Proving the ground-state spin of a seven-site cluster with 11 bonds as the repulsion varies

The seven sites have one orbital each, and the 11 bonds are 1–2–…–7, 1–5, 1–6, 2–7, 3–6 and 4–6. The Hamiltonian is H = −t Σ hᵢⱼ + U Σ nᵢ↑nᵢ↓, where hᵢⱼ = Σσ (c†ᵢσ cⱼσ + h.c.) hops along a bond. Here t = 1, so energies are in units of t.

E(S) is the finite model's lowest energy with four electrons and total spin S. Which spin is lowest at each point of 2 ≤ U ≤ 6?

Lower bounds are rounded down, intervals where the spin is proved are rounded inwards, and those that contain a crossing outwards. Percentages come from the printed intervals.

The one-electron levels are −3.314, −1.065, −0.618, 0, 0.923, 1.618 and 2.456, so four free electrons close a shell below a gap of 0.447. Values on a grid prove nothing in between, but each E is a minimum of functions linear in U, and so is concave. It therefore lies above the chord through any two lower bounds, between their points, and below the straight line ⟨H(U)⟩ of any one trial state, whose slope is that state's number of doubly occupied sites. The lower bounds below come from verified Cholesky factorizations (the numbers of multiplets are 196 for S = 0 and 210 for S = 1; 0.1 s in all), and the lines from the lowest state at each point, rounded upwards.

U | E(0) ≥ | line above E(0) | E(1) ≥ | line above E(1) | other spins ≥
2 | −7.7340 | −8.5123 + 0.3892U | −7.6175 | −8.1836 + 0.2832U | −4.9970
3.45 | −7.2622 | −8.1951 + 0.2705U | −7.2611 | −7.9925 + 0.2121U | −4.9970
3.5 | −7.2487 | −8.1839 + 0.2673U | −7.2505 | −7.9853 + 0.21U | −4.9970
4 | −7.1227 | −8.073 + 0.2376U | −7.1505 | −7.9121 + 0.1905U | −4.9970
6 | −6.7383 | −7.6669 + 0.1548U | −6.8334 | −7.6208 + 0.1313U | −4.9970

The lines above E(1) from U = 4 and 6 meet at U ≈ 4.9206, at a height of −6.9747. The nearest rival chord, under E(0), is at −6.9458 there and clears both ends too, so S = 1 on that whole interval. Between U = 3.5 and 3.45, the chord under E(0) minus the line −7.9853 + 0.21U above E(1) goes from 0.0016 to −0.0014, which gives S = 1 from 3.5 down to 3.474. The points were chosen one at a time, each near the middle of a long stretch that was still open. Using every interval's chords and the lines from its two ends, they decide this much:

point added | proved | share of the range left open
2 and 6 | S = 0 on (2, 2.6); S = 1 on (5.2, 6) | 65%
4 | S = 0 on (2, 2.74); S = 1 on (3.77, 6) | 26%
3.5 | S = 0 on (2, 3.4); S = 1 on (3.49, 6) | 2.3%
3.45 | S = 0 on (2, 3.463); S = 1 on (3.474, 6) | 0.28%

The singlet and the triplet cross somewhere in 3.463 ≤ U ≤ 3.474. At U = 3.45 their lines' slopes are 0.2705 and 0.2121, so raising U favours the triplet.